Is there a bond in the 12oσ state of CH⁶⁺?

An electron in ℝ³ has H = −½Δ − 6/r_A − 1/r_B in atomic units, with A and B fixed R apart. In ξ = (r_A+r_B)/R and η = (r_B−r_A)/R, the level that becomes 12o in the united atom, 12oσ, has axial angular momentum m = 0, no node in ξ and 11 nodes in η. With its energy E(R), does W = E + 6/R have a well, or dip under its limit at infinite R?

Bounds are rounded outwards (lower ones down, upper ones up), with the well's depth rounded down and distances after "good to" up. The percentage comes from the printed numbers.

The levels 1sσ, 2pσ, … differ only in η nodes and never cross. At large R the first 11 go to A's n = 1 to 10 and B's n = 1, so 12oσ ends at −18/121 on A, with n = 11 and parabolic numbers n₁ = 0, n₂ = 10. There W ≈ −18/121 + 5/R − 55/(2R²) − 2420/(3R³) (uncertified), which repels at long range through the charges 1 and 5 of the fragments.

With E = −2p²/R², 2r_Ar_B(H−E) is the sum of X = −∂(ξ²−1)∂ + p²(ξ²−1) − 7Rξ on ξ > 1 and Y = −∂(1−η²)∂ + p²(1−η²) − 5Rη on |η| < 1. X's lowest eigenvalue α and Y's twelfth β grow with p and cancel at the level, so 12oσ lies above a trial energy exactly when α + β > 0 there. On Laguerre and Legendre series, X and Y are diagonal plus a sum of squares. Dropping the squares beyond a cut gives exact floors under α and β, and zeroing the coefficients beyond it gives ceilings.
An uncertified scan of the curve suggests three distances, and their energies the trial value W = −0.1265, where p² = 3R + 0.06325R²:
R = 80, p² ≈ 644.80: α ≥ −521 and β ≥ 528, so α + β ≥ 7.
R = 100, p² ≈ 932.50: α ≤ −650.4 and β ≤ 650.2, so α + β ≤ −0.2.
R = 120, p² ≈ 1270.8: α ≥ −780.44 and β ≥ 780.63, so α + β ≥ 0.19.
So W is under −0.1265 at 100 but above it at 80 and 120, and has a minimum between. Shorter cuts at N Laguerre and L Legendre terms show how many that takes:
N | L | W(80) ≥ | W(100) ≤ | W(120) ≥ | well? | time
2 | 27 | −0.22021 | −0.10058 | −1.12059 | undecided | 10 ms
2 | 30 | −0.13185 | −0.11590 | −0.50007 | undecided | 10 ms
2 | 33 | −0.12795 | −0.12685 | −0.32772 | undecided | 10 ms
2 | 36 | −0.12636 | −0.12685 | −0.14635 | undecided | 20 ms
2 | 39 | −0.12630 | −0.12685 | −0.12894 | undecided | 20 ms
3 | 39 | −0.12261 | −0.12687 | −0.12630 | yes | 20 ms

Closer triples narrow it. W(90) is at least 0.00010 under W(88) and 0.00010 under W(92). W(88.4) is at least 8.9×10⁻⁵ under W(88.2) and 1.1×10⁻⁵ under W(88.6). W(88.38) is at least 5.8×10⁻⁶ under W(88.36) and 1.1×10⁻⁶ under W(88.4). So a minimum lies within 0.02 of 88.38, where W ≤ −0.12741.

Here are more enclosures along 12oσ. The kinetic energy T, and W's slope, which the virial theorem gives as −(W+T)/R from unrounded values, are uncertified.
R | E | W + 18/121 | T | slope
53 | [−0.2151, −0.2150] | [0.0468, 0.0470] | 0.141 | −0.00073
71 | [−0.2010, −0.2009] | [0.0322, 0.0324] | 0.169 | −0.00074
90 | [−0.1940, −0.1939] | [0.0214, 0.0216] | 0.122 | 5.4×10⁻⁵
110 | [−0.1811, −0.1810] | [0.0222, 0.0224] | 0.123 | 2.9×10⁻⁵
150 | [−0.1659, −0.1658] | [0.0228, 0.0230] | 0.124 | 1.1×10⁻⁵

To cover the gaps between these points, note that the product RE falls as R grows, with slope −T. So a floor under E at R keeps W ≥ −0.129 inwards as far as (RE + 6)/(−0.129):
E(150) ≥ −0.1659 gives RW ≥ −18.885, good to 146.4.
E(146.4) ≥ −0.1669 gives RW ≥ −18.43416, good to 143.
E(143) ≥ −0.1679 gives RW ≥ −18.0097, good to 139.7.
E(139.7) ≥ −0.1689 gives RW ≥ −17.59533, good to 136.4.
E(136.4) ≥ −0.17 gives RW ≥ −17.188, good to 133.3.
E(133.3) ≥ −0.1711 gives RW ≥ −16.80763, good to 130.3.
E(130.3) ≥ −0.1722 gives RW ≥ −16.43766, good to 127.5.
E(127.5) ≥ −0.1732 gives RW ≥ −16.083, good to 124.7.
E(124.7) ≥ −0.1744 gives RW ≥ −15.74768, good to 122.1.
E(122.1) ≥ −0.1754 gives RW ≥ −15.41634, good to 119.6.
In all, 41 steps reach 0, the shortest 1.1 long at R = 91.2. W ≥ −0.1277 takes 88 steps (1.2 s). W ≥ −0.12746 takes 146 steps (2.0 s).

So the least W for R ≤ 150 is in [−0.12746, −0.12741], a gap of 3.1% of the depth 0.00159 that comes next. Leaving the well outwards costs at least 0.00159 hartree, as W(150) ≥ −0.12582. Its bottom is at least 0.021 above −18/121, so this well is only metastable.